Temple and Lehmann bounds for the Lorentzian-screened Coulomb potential in the g wave

In the continuum in three dimensions, H = −½∇² + V(r) in atomic units, with V(r) = −1/(r(1 + 0.0005r²)). Bound the lowest level E with ℓ = 4, using N-term polynomials in r times r⁵ e^(−0.2r) or in r² times r⁵ e^(−0.004r²) as reduced radial functions. Errors are relative to the binding energy.

Bounds are rounded outwards (lower ones down, upper ones up), and Temple's parameter ρ is rounded down. Errors and the gap come from the printed numbers; errors marked "under" are worst cases, rounded up.

Temple's bound, E ≥ ⟨H⟩ − σ²/(ρ − ⟨H⟩) with σ² = ⟨H²⟩ − ⟨H⟩², follows from (H − E)(H − ρ) ≥ 0. It needs a ρ above ⟨H⟩ and no higher than the rest of this sector's spectrum. Interval arithmetic shows V + 10/r² ≥ −0.00209 + 0.0055204842/sinh²(0.038r) − 0.0390363018 sech²(0.038r). That Pöschl–Teller potential, a constant plus ½[α²s(s − 1)/sinh²(αr) − α²b(b + 1) sech²(αr)] with α = 0.038, s = 3.31 and b = 6.87, adds ½[−α²(b − s − 2n)²] to that constant for n nodes. It therefore has its second level at −0.00209 + ½[−(0.038·1.56)²] ≈ −0.003847, so take ρ = −0.0039. For reference, node counting gives −0.0106710728 < E < −0.0106710727. The tables give the N-term Ritz upper bound, that state's variance and Temple bound, and Lehmann's lower bound. Brackets give errors from the middle of the node count's interval.

For u = r⁵ e^(−0.2r), Hu/u = 1/r − 0.02 − 1/(r(1 + 0.0005r²)). ⟨1/r⟩ = 1/25 = 0.04 and ⟨1/(r(1 + 0.0005r²))⟩ ≈ 0.030460796, so ⟨H⟩ ≈ −0.010460796. The square is 1/r² − 0.04/r + 0.0004 − 2/(r²(1 + 0.0005r²)) + 0.04/(r(1 + 0.0005r²)) + 1/(r²(1 + 0.0005r²)²), so ⟨H²⟩ ≈ 0.00177777778 − 0.00160000000 + 0.00040000000 − 0.00282803901 + 0.00121843186 + 0.00114309101 ≈ 0.0001112616 and σ² ≈ 1.833×10⁻⁶. Temple subtracts (1.833×10⁻⁶)/0.006561 ≈ 0.0002794.
With u normalized and ru added, the matrices of 1, H and H² are S ≈ [[1, 27.5], [27.5, 825]], H ≈ [[−0.0104608, −0.277517], [−0.277517, −7.57841]] and G ≈ [[0.000111262, 0.00292824], [0.00292824, 0.078006]]. From the unrounded entries, Ritz's equation is λ² + 0.013747698λ + 0.000032883514 ≈ 0. Lehmann's bound, the best Temple bound in the span, is the root below ρ of det(G − ρH − λ(H − ρS)), here λ² + 0.0090559820λ − 0.000017307985 ≈ 0.
N | Ritz | its σ² | its Temple bound | Lehmann
1 | −0.0104607 (2.0%) | 1.833×10⁻⁶ | −0.010741 (0.66%) | −0.010741 (0.66%)
2 | −0.01066413 (0.065%) | 1.033×10⁻⁷ | −0.0106795 (0.079%) | −0.0106771 (0.056%)
3 | −0.01067013 (0.0088%) | 5.29×10⁻⁸ | −0.0106780 (0.065%) | −0.0106763 (0.049%)
4 | −0.01067065 (0.0040%) | 2.24×10⁻⁸ | −0.0106740 (0.027%) | −0.0106727 (0.015%)
6 | −0.0106710702 (0.000024%) | 8.76×10⁻¹¹ | −0.010671084 (0.00011%) | −0.0106710791 (0.000060%)
8 | −0.01067107253 (under 3×10⁻⁶%) | 2.58×10⁻¹¹ | −0.0106710764 (0.000034%) | −0.0106710746 (0.000017%)
At N = 8 (2.1 s), the Ritz state's innermost 1% of probability carries 71% of σ², and its outermost 1% carries 4%. The node count's ρ = −0.00357 would take Lehmann's bound to −0.0106710745 (0.000016%).

For u = r⁵ e^(−0.004r²), Hu/u = 0.044 − 0.000032r² − 1/(r(1 + 0.0005r²)). ⟨r²⟩ = 687.5 and ⟨1/(r(1 + 0.0005r²))⟩ ≈ 0.03158054, so ⟨H⟩ ≈ −0.00958054. The square is 0.001936 − 0.000002816r² + 0.000000001024r⁴ − 0.088/(r(1 + 0.0005r²)) + 0.000064r/(1 + 0.0005r²) + 1/(r²(1 + 0.0005r²)²), so ⟨H²⟩ ≈ 0.0019360000 − 0.0019360000 + 0.0005720000 − 0.0027790875 + 0.0012070881 + 0.0011152999 ≈ 0.0001153005 and σ² ≈ 0.000023514. Temple subtracts 0.000023514/0.0056805 ≈ 0.004139.
Adding r²u gives S ≈ [[1, 687.5], [687.5, 558594]], H ≈ [[−0.00958054, −6.48575], [−6.48575, −4346.83]] and G ≈ [[0.0001153, 0.0752042], [0.0752042, 54.0099]]. From the unrounded entries, Ritz's equation is λ² + 0.00908279λ − 4.88716×10⁻⁶ ≈ 0. Lehmann's is λ² + 0.000124177λ − 0.000184106 ≈ 0.
N | Ritz | its σ² | its Temple bound | Lehmann
1 | −0.00958 (10%) | 0.0000235 | −0.0138 (29%) | −0.0138 (29%)
2 | −0.00959 (10%) | 0.0000242 | −0.0139 (30%) | −0.0137 (28%)
3 | −0.01037 (2.8%) | 0.0000124 | −0.0123 (15%) | −0.01166 (9.3%)
4 | −0.01041 (2.4%) | 0.0000119 | −0.0123 (15%) | −0.01166 (9.3%)
6 | −0.010583 (0.83%) | 6.55×10⁻⁶ | −0.01157 (8.4%) | −0.01118 (4.8%)
8 | −0.010635 (0.34%) | 3.82×10⁻⁶ | −0.01121 (5.1%) | −0.01097 (2.8%)
At N = 8 (1.9 s), the Ritz state's innermost 1% of probability carries 61% of σ², and its outermost 1% carries 5%.

With ρ = −0.0039, the tables give at best −0.0106710746 ≤ E ≤ −0.01067107253, a gap of 0.000019%.